Proving the ground-state spin of a linear bridge between formally e_g¹ and e_g² ions as the crystal field varies

The cluster has five orbitals and five electrons, with model parameters in eV:
- ions A and B: orbitals z² and x²−y² at ε = −11.5, with z² raised by 1; U = 8, J = 1
- ligand L: orbital z at ε = 0; no interaction
Each atom has Σ εᵢnᵢ + U Σ nᵢ↑nᵢ↓, plus Kanamori's (U − 5J/2)nᵢnⱼ − 2J Sᵢ·Sⱼ + J(c†ᵢ↑c†ᵢ↓cⱼ↓cⱼ↑ + h.c.) for each pair of its orbitals. The hopping −t Σσ (c†ᵢσ cⱼσ + h.c.) has t = 0.6 for A(z²)–L(z) and B(z²)–L(z).

Let H(λ) be this Hamiltonian with λ eV added to the levels of A(x²−y²) and B(x²−y²). E(S) is the finite model's lowest energy with five electrons and total spin S. Which spin is lowest at each point of 2 ≤ λ ≤ 5?

Lower bounds are rounded down (after a tiny safety margin that can shift even round values), intervals where the spin is proved are rounded inwards, and those that contain a crossing outwards. Percentages come from the printed intervals.

Values on a grid prove nothing in between, but each E is a minimum of functions linear in λ, and so is concave. It therefore lies above the chord through any two lower bounds, between their points, and below the straight line ⟨H(λ)⟩ of any one trial state, whose slope is that state's occupation of the raised orbitals. The lower bounds below come from verified Cholesky factorizations (the numbers of multiplets are 75 for S = 1/2 and 24 for S = 3/2; 0.1 s in all), and the lines from the lowest state at each point, rounded upwards.

λ | E(1/2) ≥ | line above E(1/2) | E(3/2) ≥ | line above E(3/2) | other spins ≥
2 | −30.3279 | −34.3278 + 2.0001λ | −30.4025 | −34.4024 + 2.0001λ | −30.0001
3 | −28.3279 | −34.3278 + 2.0001λ | −28.4025 | −34.4024 + 2.0001λ | −28.0001
3.5 | −27.3279 | −34.3278 + 2.0001λ | −27.4025 | −34.4024 + 2.0001λ | −27.0001
3.8 | −26.7415 | −30.751 + 1.0552λ | −26.8025 | −34.4024 + 2.0001λ | −26.4001
3.9 | −26.6362 | −30.7377 + 1.0517λ | −26.6025 | −34.4024 + 2.0001λ | −26.2001
5 | −26.4946 | −26.7774 + 0.0566λ | −25.2552 | −30.395 + 1.028λ | −24.0001

The lines above E(1/2) from λ = 3.9 and 5 meet at λ ≈ 3.9798, at a height of −26.5521. The nearest rival chord, under E(3/2), is at −26.5048 there and clears both ends too, so S = 1/2 on that whole interval. Between λ = 3.8 and 3.9, the chord under E(1/2) minus the line −34.4024 + 2.0001λ above E(3/2) goes from 0.06052 to −0.03419, which gives S = 3/2 from 3.8 up to 3.8639. Between λ = 3.9 and 3.8, the chord under E(3/2) minus the line −30.7377 + 1.0517λ above E(1/2) goes from 0.03357 to −0.06126, which gives S = 1/2 from 3.9 down to 3.8646. The points were chosen one at a time, each near the middle of a long stretch that was still open. Using every interval's chords and the lines from its two ends, they decide this much:

point added | proved | share of the range left open
2 and 5 | S = 3/2 on (2, 2.1); S = 1/2 on (4.26, 5) | 72%
3 | S = 3/2 on (2, 3.06); S = 1/2 on (4.19, 5) | 38%
3.5 | S = 3/2 on (2, 3.55); S = 1/2 on (4.1, 5) | 18%
3.8 | S = 3/2 on (2, 3.83); S = 1/2 on (4, 5) | 5.7%
3.9 | S = 3/2 on (2, 3.8639); S = 1/2 on (3.8646, 5) | 0.023%

The quartet and the doublet cross somewhere in 3.8639 ≤ λ ≤ 3.8646. At λ = 3.9 their lines' slopes are 2.0001 and 1.0517, so raising λ favours the doublet.